The one-dimensional soft-Coulomb model of N⁵⁺

Two electrons on a continuous line repel by w(r) = 1/√(r² + 0.5625), in atomic units. A nucleus of charge 7 attracts each with v(x) = −7/√(x² + 0.5625). E is the lowest singlet, and E′ the second singlet.

Bounds, including those on v, orbital energies and Onsager's cost, are rounded outwards (lower ones down, upper ones up). Gaps and the percentage recovered come from the printed numbers.

Cutting the line at ±5 with Neumann conditions can only lower E, and v ≥ −1.385 outside. With one or two electrons out there, their repulsion dropped and the rest bounded as below, the energy is at least −7.681 − 1.385 = −9.066 or −2 × 1.385 = −2.770. So a lower bound for |x| < 5 holds on the whole line, up to −9.066.

At the nucleus, v(0) = −28/3. Inside the cuts, orbitals 1 to 3 have energies of at least −7.681, −5.069, −3.516. Dropping w gives E ≥ −2 × 7.681 = −15.362.

Onsager: w is positive definite, so the two electrons with countercharge 1.8 at 0 have energy ≥ 0, self-terms included. In place of their repulsion, v becomes −5.2/√(x² + 0.5625), at a cost of ½(2 + 1.8²)w(0) ≤ 3.494. The new levels inside the cuts give E ≥ −2 × 5.549 − 3.494 = −14.592, recovering 69% of w's effect (about 1.11).

A preliminary trial state gives E ≤ −14.25. Bazley's inequality w ≥ P[P(w + c)⁻¹P]⁻¹P − c holds for any projection P and shift c > 0. If P keeps the orbital products with energy under the cutoff −14.25 + c, all others stay at or above −14.25, and a finite matrix gives the bound. For the orbitals (1,1) alone, ⟨w⟩ ≈ 1.113 would become 1/0.2438 − 3 ≈ 1.102 at c = 3. The cutoff −11.25 keeps (1,1) and (1,2), where 1/(w + 3) ≈ [[0.244, 0], [0, 0.248]]. From unrounded entries and orbital energies, H becomes [[−14.259, 0], [0, −11.724]], which gives −14.259. The best trial state's main configurations in the first eight orbitals have these uncertified weights.
orbitals | energy | in that matrix's lowest state | in the best trial state
(1,1) | −2 × 7.681 = −15.362 | 1.0000 | 0.9982
(1,3) | −7.681 − 3.516 = −11.197 | left out | 0.0010
(2,2) | −2 × 5.069 = −10.138 | left out | 0.0006
all others | – | under 0.0005 | 0.0002

Rayleigh–Ritz with walls at ±5 gives upper bounds, and gaps are relative to w's effect, 1.11.
c | cutoff | Neumann states | lower | upper | gap | time
3 | −11.25 | 2 | −14.259 | −14.247 | 1.1% | 20 ms
7 | −7.25 | 12 | −14.25637 | −14.25550 | 0.078% | 20 ms
10 | −4.25 | 29 | −14.25621 | −14.25594 | 0.024% | 20 ms
15 | 0.75 | 73 | −14.256155 | −14.256093 | 0.0056% | 30 ms
30 | 15.75 | 202 | −14.2561423 | −14.2561391 | 0.00029% | 50 ms
At the fixed cutoff 0.75, c = 0.75 gives −14.256676, c = 7.5 gives −14.256205, c = 15 gives −14.256155 and c = 16.5 gives only the omitted states' 0.75 − 16.5 = −15.75. Altogether −14.2561423 ≤ E ≤ −14.2561391.

The same method encloses the other state.
state | bound without w (inside the cuts) | main orbitals and weight | lower | upper | minus E
second singlet | −12.750 | (1,2), 99% | −11.7276634 | −11.7276607 | [2.5284757, 2.5284816]

Heavier nuclei give:
nuclear charge | E | E′ − E
8 | [−16.63960, −16.63959] | [2.79318, 2.79320]
9 | [−19.04068, −19.04067] | [3.04257, 3.04259]
11 | [−23.88466, −23.88465] | [3.50482, 3.50484]